A Delsarte–Yudin test of the axes through an eigenspace embedding of the U3(3) graph as a ground state of −r on ℝP²⁰

N = 36 undirected axes in ℝ²¹ act as classical particles. Two at an angle θ have the distance r = sin θ. The energy E sums −r over all 630 pairs, and E₀ is its minimum. The candidate is the axes through the vertices of the U3(3) graph, which is distance-regular with intersection array {14, 9; 1, 6}, projected on the eigenspace 2 of its adjacency matrix and normalized.

Bounds are rounded outwards (lower ones down, upper ones up).

A vertex has 14, 21 others at graph distances 1, 2. The eigenvalue equation for the inner products t_i at distance i reads 14t₁ = 2, 1 + 4t₁ + 9t₂ = 2t₁, so they are 1/7, −1/7. Their squares sum to 12/7 over all vertices, which confirms the dimension 36/(12/7) = 21. For axes these inner products are squared.

With t = cos²θ, a pair has f(t) = −(1 − t)^(1/2). The zonal polynomials of ℝP²⁰ are P₁ = (21t − 1)/20, P₂ = (575t² − 138t + 3)/440, P₃ = (1305t³ − 675t² + 75t − 1)/704, … Decimals are calculated from unrounded values, and then rounded.
t | partners n | f | P₁ | P₂ | P₃
1/49 | 35 | −0.989743319 | −1/35 | 127/132055 | 479/1294139
So E/N = ½ Σ n f = −17.3205081. The candidate's structure factors S_k = 1 + Σ n P_k are S₁ = 0, S₂ = 3900/3773, S₃ = 187272/184877, so it's a 1-design. Any configuration's S_k are sums of squares, and for h = Σ c_k P_k,
2E/N = 36c₀ − h(1) + Σ n (f − h) + Σ_(k≥1) c_k S_k.
A bound needs h ≤ f and c₁, c₂, … ≥ 0.

Equality needs h to touch f at the candidate's value of t, tangentially. That takes degree 1, which the design's strength covers. At t = 1/49, f = −0.989743319 and f′ = 0.505181486, so the tangent is h = −0.975996884 + 0.481125224 P₁. The slack f − h = (t − 1/49)² f⁽²⁾(ξ)/2 is nonnegative, like every derivative of f.

Hence E₀/N ≥ (36c₀ − h(1))/2 ≈ (36 × (−0.975996884) − (−0.49487166))/2. Both slack sums vanish exactly on the candidate, so it is a ground state, and −17.320509 ≤ E₀/N ≤ −17.320508. Newton's products have no negative coefficient on P₁, P₂, …, so the proof works for every f with nonnegative derivatives: the candidate is universally optimal in Cohn and Kumar's sense.